Completing the square for a hindered plane rotor

(a) A plane rotor has H = −d²/dθ² + V with V = −cos 2θ + 4 cos 4θ, on 2π-periodic functions and in units of its rotational constant. E₀ is its lowest energy among states odd in θ. Bound E₀ from below by factorizing H, and from above by a trial state.
(b) As in (a), with V = −cos 2θ + 9 cos 4θ.

Bounds are rounded outwards (lower ones down, upper ones up). Gaps, and the percentages by which bounds miss, come from the rounded numbers as printed.

(a) Writing ψ = f(θ) sin θ turns H into −∇² + V on f, where ∇²f = f″ + 2f′ cot θ, with weight sin²θ, and V gains the constant 1. With c = cos θ ∈ [−1, 1] and the constant 1 included, V = 32c⁴ − 34c² + 6.

For real W(θ), integrating ‖f′ + Wf‖² by parts gives H = A†A + U, with A = d/dθ + W and U = V + div W − W², where div W = W′ + 2W cot θ. As A†A ≥ 0, E₀ ≥ inf U, and a number lies under U if the difference can be written with no negative term.

With W = ac sin θ, U = (a² + 32)c⁴ + (−a² + 4a − 34)c² + 6 − a, and inf U is largest near a = 1.54. For W = 2c sin θ,
  div W = 8c² − 2 and W² = 4c² − 4c⁴
  U = 36c⁴ − 30c² + 4
  U + 9/4 = 36c⁴ − 30c² + 25/4 = 36(c² − 5/12)² ≥ 0
so E₀ ≥ −9/4 = −2.25.

With W = (bc³ + ac) sin θ, U = b²c⁸ + (2ab − b²)c⁶ + (a² − 2ab + 6b + 32)c⁴ + (−a² + 4a − 3b − 34)c² + 6 − a, and inf U is largest near a = 3.74 and b = −5.00. For W = (15c/4 − 5c³) sin θ,
  div W = −30c⁴ + 30c² − 15/4 and W² = −25c⁸ + 125c⁶/2 − 825c⁴/16 + 225c²/16
  U = 25c⁸ − 125c⁶/2 + 857c⁴/16 − 289c²/16 + 9/4
  U − 1/8 = (c² − 3/10)²[25(c² − 19/20)² + 51/268] + (4/67)(c² − 91/80)² ≥ 0
so E₀ ≥ 1/8 = 0.125.

Upper bound. The mean energy of any trial state is at least E₀. Take f = 1 + 2c², so that f′ = −4c sin θ. Averaging over the normalized measure, ⟨cⁿ⁺²⟩/⟨cⁿ⟩ = (n + 1)/(n + 4) and odd moments vanish, so ⟨c²⟩ = 1/4, ⟨c⁴⟩ = 1/8, ⟨c⁶⟩ = 5/64 and ⟨c⁸⟩ = 7/128. Then
  norm = ⟨4c⁴ + 4c² + 1⟩ = 1/2 + 1 + 1 = 5/2
  kinetic = ⟨−16c⁴ + 16c²⟩ = −2 + 4 = 2
  potential = ⟨128c⁸ − 8c⁶ − 80c⁴ − 10c² + 6⟩ = 7 − 5/8 − 10 − 5/2 + 6 = −1/8
and E₀ ≤ (2 − 1/8)/(5/2) = 3/4 = 0.75.

A more flexible state does better. Take f = 1 + 7c²/2 − 2c⁴, so that f′ = (8c³ − 7c) sin θ. With ⟨c¹⁰⟩ = 21/512 and ⟨c¹²⟩ = 33/1024 as well,
  norm = ⟨4c⁸ − 14c⁶ + 33c⁴/4 + 7c² + 1⟩ = 7/32 − 35/32 + 33/32 + 7/4 + 1 = 93/32
  kinetic = ⟨−64c⁸ + 176c⁶ − 161c⁴ + 49c²⟩ = −7/2 + 55/4 − 161/8 + 49/4 = 19/8
  potential = ⟨128c¹² − 584c¹⁰ + 764c⁸ − 281c⁶/2 − 313c⁴/2 + 8c² + 6⟩ = 33/8 − 1533/64 + 1337/32 − 1405/128 − 313/16 + 2 + 6 = −75/128
and E₀ ≤ (19/8 − 75/128)/(93/32) = 229/372 < 0.616.

So 0.125 ≤ E₀ ≤ 0.616, a gap of 11% of the height above the bottom of the well (4.64). Numerically (uncertified) E₀ ≈ 0.6063. On the same scale the lower bounds −2.250 and 0.125 miss it by 62% and 10%, and the upper bounds 0.750 and 0.616 by 3.1% and 0.21%. In the numerical state, and for the last W, ⟨A†A⟩ makes up 5% of E₀ − 1/8 and ⟨U − 1/8⟩ the other 95%.

(b) With c = cos θ ∈ [−1, 1] and the constant 1 included, V = 72c⁴ − 74c² + 11.

With W = ac sin θ, U = (a² + 72)c⁴ + (−a² + 4a − 74)c² + 11 − a, and inf U is largest near a = 1.74. For W = 2c sin θ,
  div W = 8c² − 2 and W² = 4c² − 4c⁴
  U = 76c⁴ − 70c² + 9
  U + 57/8 = 76c⁴ − 70c² + 129/8 = 76(c² − 35/76)² + 1/152 ≥ 0
so E₀ ≥ −57/8 > −7.13.

With W = (bc³ + ac) sin θ, U = b²c⁸ + (2ab − b²)c⁶ + (a² − 2ab + 6b + 72)c⁴ + (−a² + 4a − 3b − 74)c² + 11 − a, and inf U is largest near a = 6.42 and b = −9.81. For W = (19c/3 − 29c³/3) sin θ,
  div W = −58c⁴ + 163c²/3 − 19/3 and W² = −841c⁸/9 + 1943c⁶/9 − 1463c⁴/9 + 361c²/9
  U = 841c⁸/9 − 1943c⁶/9 + 1589c⁴/9 − 538c²/9 + 14/3
  U + 5/2 = (c² − 1/3)²[(841/9)(c² − 143/174)² + 527/7452] + (2209/3726)(c² − 70/141)² ≥ 0
so E₀ ≥ −5/2 = −2.5.

Upper bound. Take f = 1 + 4c², so that f′ = −8c sin θ. Averaging over the normalized measure, ⟨cⁿ⁺²⟩/⟨cⁿ⟩ = (n + 1)/(n + 4) and odd moments vanish, so ⟨c²⟩ = 1/4, ⟨c⁴⟩ = 1/8, ⟨c⁶⟩ = 5/64 and ⟨c⁸⟩ = 7/128. Then
  norm = ⟨16c⁴ + 8c² + 1⟩ = 2 + 2 + 1 = 5
  kinetic = ⟨−64c⁴ + 64c²⟩ = −8 + 16 = 8
  potential = ⟨1152c⁸ − 608c⁶ − 344c⁴ + 14c² + 11⟩ = 63 − 95/2 − 43 + 7/2 + 11 = −13
and E₀ ≤ (8 − 13)/5 = −1.

A more flexible state does better. Take f = 1 + 12c² − 8c⁴, so that f′ = (32c³ − 24c) sin θ. With ⟨c¹⁰⟩ = 21/512 and ⟨c¹²⟩ = 33/1024 as well,
  norm = ⟨64c⁸ − 192c⁶ + 128c⁴ + 24c² + 1⟩ = 7/2 − 15 + 16 + 6 + 1 = 23/2
  kinetic = ⟨−1024c⁸ + 2560c⁶ − 2112c⁴ + 576c²⟩ = −56 + 200 − 264 + 144 = 24
  potential = ⟨4608c¹² − 18560c¹⁰ + 24128c⁸ − 9856c⁶ − 296c⁴ + 190c² + 11⟩ = 297/2 − 3045/4 + 2639/2 − 770 − 37 + 95/2 + 11 = −167/4
and E₀ ≤ (24 − 167/4)/(23/2) = −71/46 < −1.54.

So −2.50 ≤ E₀ ≤ −1.54, a gap of 13% of the height above the bottom of the well (7.38). Numerically (uncertified) E₀ ≈ −1.636. On the same scale the lower bounds −7.13 and −2.50 miss it by 74% and 12%, and the upper bounds −1.00 and −1.54 by 8.6% and 1.3%. In the numerical state, and for the last W, ⟨A†A⟩ makes up 18% of E₀ + 5/2 and ⟨U + 5/2⟩ the other 82%.